Moment hierarchy for the spin-1/2 Heisenberg model on the stacked Union Jack lattice, J = (1, 1, 1, 1)

Spins 1/2 sit on the infinite stacked Union Jack lattice (identical layers directly above each other). Its 3D cell has two sites (A, B), and A(1,0,0) is A shifted by (1,0,0) cells. Each cell's eight bonds form four symmetry classes:
class 1, J₁ = 1: A–A(1,0,0), A–A(0,1,0) (in a layer, making sheets)
class 2, J₂ = 1: A–B, A–B(1,0,0), A–B(0,−1,0), A–B(1,−1,0) (in a layer, making sheets)
class 3, J₃ = 1: A–A(0,0,1) (between layers, making chains)
class 4, J₄ = 1: B–B(0,0,1) (between layers, making chains)
H = Σ J Sᵢ·Sⱼ counts each bond once, with ħ = 1. Bound the ground-state energy per site, e.

Bounds and proved ranges are rounded outwards (lower ends down, upper ends up), and a tiny safety margin can shift even round values. Gaps and percentages come from the printed numbers.

Let c₁, c₂, c₃, c₄ be the means of ⟨S·S⟩ over each class. Then e = c₁ + 2c₂ + 0.5 c₃ + 0.5 c₄. Adding angular momenta shows 4c₂ + 2c₄ ≥ −2 on a six-arm star (B, A, A(−1,0,0), A(0,1,0), B(0,0,1), B(0,0,−1), A(−1,1,0)) and 4c₁ + 4c₂ + 2c₃ ≥ −3 on a ten-arm star. Multiplying by 0.25 and 0.25 and summing gives e ≥ −1.2500.

Any state bounds e from above. These repeat a unit along the given cell vectors, perhaps with commuting or disjoint gates on top, so that interval arithmetic can evaluate them on the infinite lattice.
optimized unit | repeated by | e ≤
eight unentangled spins | (1,1,0) (1,−1,0) (0,0,2) | −0.625 + 10⁻⁶
eight spins with 32 commuting gates exp(−iθSᶻSᶻ), one a bond, in local axes | (1,1,0) (1,−1,0) (0,0,2) | −0.7565
one 16-site cluster | (1,1,0) (1,−1,2) (1,−1,−2) | −0.7083
one 16-site cluster joined by three 4-site and two 2-site gates | (2,0,0) (0,2,0) (0,0,2) | −0.7467

The matrix ⟨P†Q⟩ over any list of operators is positive semidefinite in every state. A ground state averaged over symmetries keeps its energy, so entries can be equated under translations and 16 point operations, and many vanish or coincide by spin symmetries and time reversal. Optimizing over the remaining entries, or moments, is a semidefinite program, whose dual certificate is verified in interval arithmetic. Lists are centred on A and B, with 1 included, and reach is the sum of an operator's sites' distances from the centre, in bonds. For example, with A, A(1,0,0), B as sites 0 to 2, the matrix's real part, summed over components, includes
P \ Q | S₀ | S₁ | S₂ | iS₀×S₁ | iS₀×S₂
S₀ | 3/4 | c₁ | c₂ | −c₁ | −c₂
S₁ | c₁ | 3/4 | ⟨S₁·S₂⟩ | c₁ | 0
S₂ | c₂ | ⟨S₁·S₂⟩ | 3/4 | 0 | c₂
iS₀×S₁ | −c₁ | c₁ | 0 | 3/8 − (1/2)c₁ | (1/2)⟨S₁·S₂⟩
iS₀×S₂ | −c₂ | 0 | c₂ | (1/2)⟨S₁·S₂⟩ | 3/8 − (1/2)c₂

rung | operators added (how many at each centre) | moments | e ≥ | relative gap to −0.7565 | uncertified c₁, c₂, c₃, c₄ | seconds
1 | Sᵢ to reach 1 (11+7) | 13 | −1.8751 | 148% | −0.38, −0.37, −0.75, −0.75 | <0.1
2 | Sᵢ to reach 2 (45+33) | 51 | −1.8751 | 148% | −0.38, −0.38, −0.75, −0.75 | <0.1
3 | Sᵢ·Sⱼ on bonds to reach 4 (108+76) | 270 | −1.2656 | 67% | −0.24, −0.25, −0.50, −0.54 | 0.4
4 | Sᵢ×Sⱼ on bonds to reach 2 (18+10) | 292 | −0.9131 | 21% | −0.18, −0.19, −0.33, −0.39 | 0.3
5 | rank-2 SᵢSⱼ on bonds to reach 2 (18+10) | 292 | −0.9131 | 21% | −0.18, −0.19, −0.33, −0.39 | 0.4
6 | products of spins two steps apart to reach 2 (213+111) | 1114 | −0.8791 | 16% | −0.16, −0.18, −0.32, −0.39 | 2
7 | three-spin products to reach 2 (180+60) | 1114 | −0.8724 | 15% | −0.16, −0.17, −0.33, −0.40 | 5
8 | Sᵢ to reach 3 (119+99); Sᵢ·Sⱼ on bonds to reach 6 (334+278); Sᵢ×Sⱼ on bonds to reach 4 (108+76); rank-2 SᵢSⱼ on bonds to reach 4 (108+76) | 4078 | −0.8438 | 12% | −0.16, −0.17, −0.31, −0.38 | 49
Rank 2 is the symmetric traceless part of the tensor product, and pairs two steps apart get all three products. Three-spin products live on connected triples, as Sᵢ(Sⱼ·Sₖ) and Sᵢ·(Sⱼ×Sₖ). The levels of a two-arm star require 2c₄ ≥ −1, but rungs 1, 2 and 3 have −1.50, −1.50 and −1.08. Rung 4 has −0.78.

Starting from rung 7's −0.8724, each group of operators is either dropped or extended by one shell, and the extensions' gains were used to choose rung 8:
operators | e ≥ if dropped | next reach (how many) | moments | e ≥ if extended
Sᵢ | −0.8740 | 3 (119+99) | 1993 | −0.8538
Sᵢ·Sⱼ on bonds | −0.8776 | 5 (262+202) | 2043 | −0.8669
Sᵢ×Sⱼ on bonds | −0.8728 | 3 (76+48) | 1729 | −0.8542
rank-2 SᵢSⱼ on bonds | −0.8724 | 3 (76+48) | 1729 | −0.8724
products of spins two steps apart | −0.8956 | 3 (429+255) | 2327 | −0.8660
three-spin products | −0.8791 | not run | – | –
Dropping products of spins two steps apart costs most, 0.0232 or 20% of that rung's gap. Of the extensions that were run, that of Sᵢ gains most, 0.0186 or 16% of that rung's gap. Adding Sᵢ·Sⱼ on bonds gained 0.6095 at first, but only 0.0052 of that is lost by dropping them now.

Rung 8 raises the −1.2500 worked out above to −0.8438, with a separate certificate that isn't printed. So −0.8438 ≤ e ≤ −0.7565, which is 0.1315 to 0.2188 below the unentangled state's −0.625. Diagonalizing 18 sites with periods (1,0,2) (1,−1,−2) (0,2,−1) gives an uncertified −0.7313, which the upper bound rules out for the infinite lattice. Minimizing and maximizing a mean under rung 7 and e ≤ −0.7565 bounds it too.
symmetry-averaged mean | rung 8, uncertified | best trial state | proved range
c₁ | −0.158 | −0.141 | −0.347 to 0.184
c₂ | −0.170 | −0.149 | −0.323 to −0.019
c₃ | −0.313 | −0.295 | not run
c₄ | −0.379 | −0.341 | −0.481 to −0.133
S·S on A–B(0,0,1) (2 steps) | 0.112 | not run | −0.022 to 0.223
S·S on A–A(1,0,1) (2 steps) | 0.110 | not run | −0.204 to 0.245
S·S on A–A(1,1,1) (3 steps) | −0.195 | not run | ≥ −0.384
S·S on A–B(0,0,2) (3 steps) | −0.102 | not run | not run
S·S on A–A(1,1,2) (4 steps) | 0.204 | not run | not run

At other values of the spin S, rung 7 and a state with commuting gates, its repeating unit and angles chosen afresh for each row, give these bounds, beside the rung's uncertified means, all divided by S²:
S | e/S² ≥ | e/S² ≤ | relative gap | c₁ | c₂ | c₃ | c₄ | S·S on A–B(0,0,1)
1 | −2.9713 | −2.7573 | 7.8% | −0.57 | −0.60 | −1.14 | −1.27 | 0.49
3/2 | −2.8018 | −2.6703 | 4.9% | −0.55 | −0.56 | −1.09 | −1.17 | 0.49
2 | −2.7200 | −2.6272 | 3.5% | −0.53 | −0.55 | −1.07 | −1.13 | 0.50
5/2 | −2.6723 | −2.6015 | 2.7% | −0.52 | −0.54 | −1.05 | −1.10 | 0.50
3 | −2.6413 | −2.5845 | 2.2% | −0.52 | −0.53 | −1.04 | −1.08 | 0.50